A Delsarte–Yudin test of an eigenspace embedding of the Gewirtz graph as a ground state of 1/(r² + 1) on S¹⁹

N = 56 classical particles lie on the unit sphere in ℝ²⁰, and r is the chord between two. The energy E sums 1/(r² + 1) over all 1540 pairs, and E₀ is its minimum. The candidate is the vertices of the Gewirtz graph, which is distance-regular with intersection array {10, 9; 1, 2}, projected on the eigenspace −4 of its adjacency matrix and normalized.

Bounds are rounded outwards (lower ones down, upper ones up). Unlike other decimals, differences from a bound (also as percentages) use its printed value.

A vertex has 10, 45 others at graph distances 1, 2. The eigenvalue equation for the inner products t_i at distance i reads 10t₁ = −4, 1 + 9t₂ = −4t₁, so they are −2/5, 1/15. Their squares sum to 14/5 over all vertices, which confirms the dimension 56/(14/5) = 20.

With t = x·y = 1 − r²/2, a pair has f(t) = 1/(3 − 2t). The zonal polynomials of S¹⁹ are P₁ = t, P₂ = (20t² − 1)/19, P₃ = (22t³ − 3t)/19, P₄ = (176t⁴ − 44t² + 1)/133, … Decimals are calculated from unrounded values, and then rounded.
t | partners n | f | P₂ | P₃ | P₄
−2/5 | 10 | 5/19 | 11/95 | −26/2375 | −137/11875
1/15 | 45 | 15/43 | −41/855 | −653/64125 | 5843/961875
So E/N = ½ Σ n f = 14975/1634. The candidate's structure factors S_k = 1 + Σ n P_k are S₁ = 0, S₂ = 0, S₃ = 616/1425, S₄ = 24752/21375, so it's a 2-design. Any configuration's S_k are sums of squares, and for h = Σ c_k P_k,
2E/N = 56c₀ − h(1) + Σ n (f − h) + Σ_(k≥1) c_k S_k.
A bound needs h ≤ f and c₁, c₂, … ≥ 0.

Interpolating f at its own −2/5, −2/5, 1/15, 1/15 gives Newton coefficients 5/19, 50/361, 1500/15523, 45000/667489, and h = 227350/667489 + 0.232193 P₁ + (4875/35131) P₂ + (22500/386441) P₃. It proves E₀/N ≥ 9.1520, and misses the candidate by (c₃S₃)/2 ≈ 0.0126.

In an ideal 3-design, the 55 partners would have Σt = −1, Σt² = 9/5, Σt³ = −1. Gauss quadrature puts them at the roots of 175t² + 95t − 4, that is at −0.5821, 0.0393, with weights 5.08, 49.92. Let h touch f nearby. The divided differences of f at −3/5, −3/5, 0, 0 are
order 0: 5/21, 5/21, 1/3, 1/3
order 1: 50/441, 10/63, 2/9
order 2: 100/1323, 20/189
order 3: 200/3969
Newton's products expand as
t + 3/5 = 3/5 + P₁
(t + 3/5)² = 41/100 + (6/5) P₁ + (19/20) P₂
(t + 3/5)²t = 3/50 + (273/550) P₁ + (57/50) P₂ + (19/22) P₃
So h = 50/147 + (3334/14553) P₁ + (19/147) P₂ + (1900/43659) P₃. The slack f − h = (200/3969)(t + 3/5)²t²/(3/2 − t) is nonnegative on [−1, 1). Hence E₀/N ≥ (56c₀ − h(1))/2 = (56 × 50/147 − 2945/3969)/2, and
9.1528 ≤ E₀/N ≤ 9.1647.

These bounds differ by 0.0119, which is 5.4% of the 0.219 saved over random positions. Of the slack, 7.2% comes from t = −2/5, 13.2% from t = 1/15 and 79.6% from S₃. The candidate is not a ground state: numerical descent reaches a verified E/N ≤ 9.1584, which is below the candidate's E/N by 0.00623, or 52% of the gap. So 9.1528 ≤ E₀/N ≤ 9.1584.

Lower degrees give 9.05 (degree 1, contacts at −0.018) and 9.135 (degree 2, contacts at −1, 0.015).